Temple and Schur bounds for Ni₃Cu as a triangle with a dangling site

Sites 1, 2, 4 are Ni²⁺ (s = 1); site 3 is Cu²⁺ (s = 1/2). H = Σ J Sᵢ·Sⱼ over 4 bonds (model values, cm⁻¹):
J = 60 on 1–3, 2–3
J = 20 on 3–4
J = 8 on 1–2
Bound E(S), the lowest energy of total spin S, and find the ground state's spin.

Bounds are rounded outwards (lower ones down, upper ones up), and the terms of Schur's sum are rounded up. Errors and differences come from the printed numbers.

With S(…) summing spins, H is H₀ = 8 S₁·S₂ + 60 S(1,2)·S₃ plus V = 20 S₃·S₄. If S(1,2) and S(1,2,3) have spins a and b, H₀ has Kambe's levels ε = −26 a(a+1) + 30 b(b+1) − 38.5. Also 20 S₃·S₄ ≥ −20×(1/2)×(1 + 1) = −20.

By Weyl, a sector's nth level is at least its nth ε − 20; ρ is this bound for n = 2. Its first Kambe state has ⟨H⟩ = η ≥ E, where each bond of V adds J × projection factors × the dot product of the groups it joins. V's squared elements w to other states follow from 6j symbols, and only nonzero ones are listed. Temple gives E ≥ η − Σw/(ρ − η) if η < ρ. The Schur complement gives E ≥ L if L < ρ and Σ w/(ε − 20 − L) ≤ η − L.

S = 5/2, 3 multiplets: (a, b) = (2, 3/2) at ε = −82, (1, 3/2) at 22, (2, 5/2) at 68.
  η = −82 + 20×(−1/5)×(3/2) = −88, and ρ = 2.
  To (2, 5/2) at 68: w = 20²×14/25 = 224
  Temple: E ≥ −88 − 224/90 ≥ −90.49.
  Schur: L = −89.63 works, as 224/137.63 ≤ 1.628 ≤ 1.63.

S = 3/2, 5 multiplets: (a, b) = (2, 3/2) at ε = −82, (1, 1/2) at −68, (0, 1/2) at −16, (1, 3/2) at 22, …
  η = −82 + 20×(−1/5)×(−1) = −78, and ρ = −88.
  To (2, 5/2) at 68: w = 20²×9/25 = 144
  Temple fails, as η ≥ ρ.
  Schur: L = −88.01 works, as 144/136.01 ≤ 1.059 ≤ 10.01. Only L < ρ stops L from rising, although V doesn't couple the first state to the second.

S = 1/2, 4 multiplets: (a, b) = (2, 3/2) at ε = −82, (1, 1/2) at −68, (0, 1/2) at −16, (1, 3/2) at 22.
  η = −82 + 20×(−1/5)×(−5/2) = −72, and ρ = −88.
  Every w vanishes, so η is a level, but only E ≥ ρ follows.

Diagonalization certifies −89.460 ≤ E(5/2) ≤ −89.459. Errors from that upper end, relative to η − E ≈ −88 + 89.459 = 1.459, with Schur and Ritz keeping the lowest Kambe states exactly:
  Weyl: ≥ −102 (860%)
  Temple: ≥ −90.49 (71%)
  1 to 2 states: ≥ −89.63 (12%), ≤ −88 (100%)

For other spins Weyl gives E(7/2) ≥ 48 from (2, 5/2). So S = 5/2 is lowest, by between −88.01 + 89.459 = 1.449 and −78 + 89.46 = 11.46 cm⁻¹.